The one-dimensional soft-Coulomb model of [Be–He]²⁺

Four electrons on a continuous line repel by w(r) = 1/√(r² + 1), in atomic units. Fixed nuclei of charges 4 and 2 at x = −1.5 and 1.5 attract each with v(x) = −4/√((x + 1.5)² + 1) − 2/√((x − 1.5)² + 1). E is the lowest singlet, and E′ the lowest triplet. Nuclear repulsion is not included.

Bounds, including those on v and orbital energies, are rounded outwards (lower ones down, upper ones up). Gaps come from the printed numbers.

Cutting the line at ±10 with Neumann conditions can only lower E, and v ≥ −0.641 outside. With one, two, three or four electrons out there, their repulsion dropped and the rest bounded as below, the energy is at least −9.071 − 0.641 = −9.712, −6.990 − 2 × 0.641 = −8.272, −3.886 − 3 × 0.641 = −5.809 or −4 × 0.641 = −2.564. So a lower bound for |x| < 10 holds on the whole line, up to −9.712.

At the nuclei, v(−1.5) = −4 − 2/√10 = −4.632 and v(1.5) = −4/√10 − 2 = −3.265. Inside the cuts, orbitals 1 to 5 have energies of at least −3.886, −2.976, −2.468, −1.873, −1.437. Dropping w gives E ≥ −2 × 3.886 − 2 × 2.976 = −13.724.

A preliminary trial state gives E ≤ −10.5. Bazley's inequality w ≥ P[P(w + c)⁻¹P]⁻¹P − c holds for any projection P and shift c > 0. If P keeps the orbital products with energy under the cutoff −10.5 + 6c, all others stay at or above −10.5, and a finite matrix gives the bound. Projected singly, the pairs in the orbitals (1,1,2,2), even or odd under exchange, would trade means for harmonic means:
pair | number | ⟨w⟩ | 1/⟨1/(w + 0.1)⟩ − 0.1
(1,1) even | 1 | 0.801 | 0.757
(1,2) odd | 3 | 0.533 − 0.062 ≈ 0.471 | 0.428
(1,2) even | 1 | 0.533 + 0.062 ≈ 0.595 | 0.510
(2,2) even | 1 | 0.634 | 0.531
First order is about −13.724 + 0.801 + 3 × 0.471 + 0.595 + 0.634 ≈ −10.281. The cutoff −9.9 keeps 70 singlets and gives −10.518. The best trial state's main configurations in the first eight orbitals have these uncertified weights.
orbitals | energy | in that matrix's lowest state | in the best trial state
(1,1,2,2) | −2 × 3.886 − 2 × 2.976 = −13.724 | 0.7816 | 0.7786
(1,1,2,3) | −2 × 3.886 − 2.976 − 2.468 = −13.216 | 0.1148 | 0.1153
(1,1,2,4) | −2 × 3.886 − 2.976 − 1.873 = −12.621 | 0.0676 | 0.0683
(1,2,2,3) | −3.886 − 2 × 2.976 − 2.468 = −12.306 | 0.0261 | 0.0261
(1,2,3,3) | −3.886 − 2.976 − 2 × 2.468 = −11.798 | 0.0022 | 0.0024
(1,1,2,5) | −2 × 3.886 − 2.976 − 1.437 = −12.185 | 0.0019 | 0.0019
(1,2,2,4) | −3.886 − 2 × 2.976 − 1.873 = −11.711 | 0.0014 | 0.0018
all others | – | 0.0044 | 0.0056

Rayleigh–Ritz with walls at ±10 gives upper bounds, and gaps are relative to w's effect, 3.22.
c | cutoff | Neumann states | lower | upper | gap | time
0.1 | −9.9 | 70 | −10.518 | −10.501 | 0.53% | 0.12 s
0.3 | −8.7 | 194 | −10.5086 | −10.5033 | 0.16% | 0.18 s
0.7 | −6.3 | 935 | −10.5050 | −10.5038 | 0.037% | 0.92 s
So −10.5050 ≤ E ≤ −10.5038. Removing electrons in turn (the least spin is lowest, by Lieb–Mattis) leaves [Be–He]³⁺ in [−9.07058, −9.07030], costing 1.43322 to 1.43470, then [Be–He]⁴⁺ in [−6.98910, −6.98909], costing 2.08120 to 2.08149, then [Be–He]⁵⁺ in [−3.88519, −3.88518], costing 3.10390 to 3.10392.

The same method encloses the other state.
state | bound without w (inside the cuts) | main orbitals and weight | lower | upper | minus E
lowest triplet | −13.216 | (1,1,2,3), 85% | −10.1510 | −10.1496 | [0.3528, 0.3554]

Moving the two nuclei gives:
distance | nuclear repulsion | that plus E | E′ − E
2 | 8w(2) = 3.5777 | [−7.7682, −7.7667] | [0.4993, 0.5040]
2.5 | 8w(2.5) = 2.9711 | [−7.9279, −7.9253] | [0.4317, 0.4371]
3 | 8w(3) = 2.52982 | [−7.9752, −7.9739] | [0.3528, 0.3554]
3.5 | 8w(3.5) = 2.1978 | [−7.9774, −7.9750] | [0.2737, 0.2825]
4.5 | 8w(4.5) = 1.7354 | [−7.9437, −7.9382] | [0.1663, 0.1783]
So along this path the total has a local minimum between 2.5 and 4.5.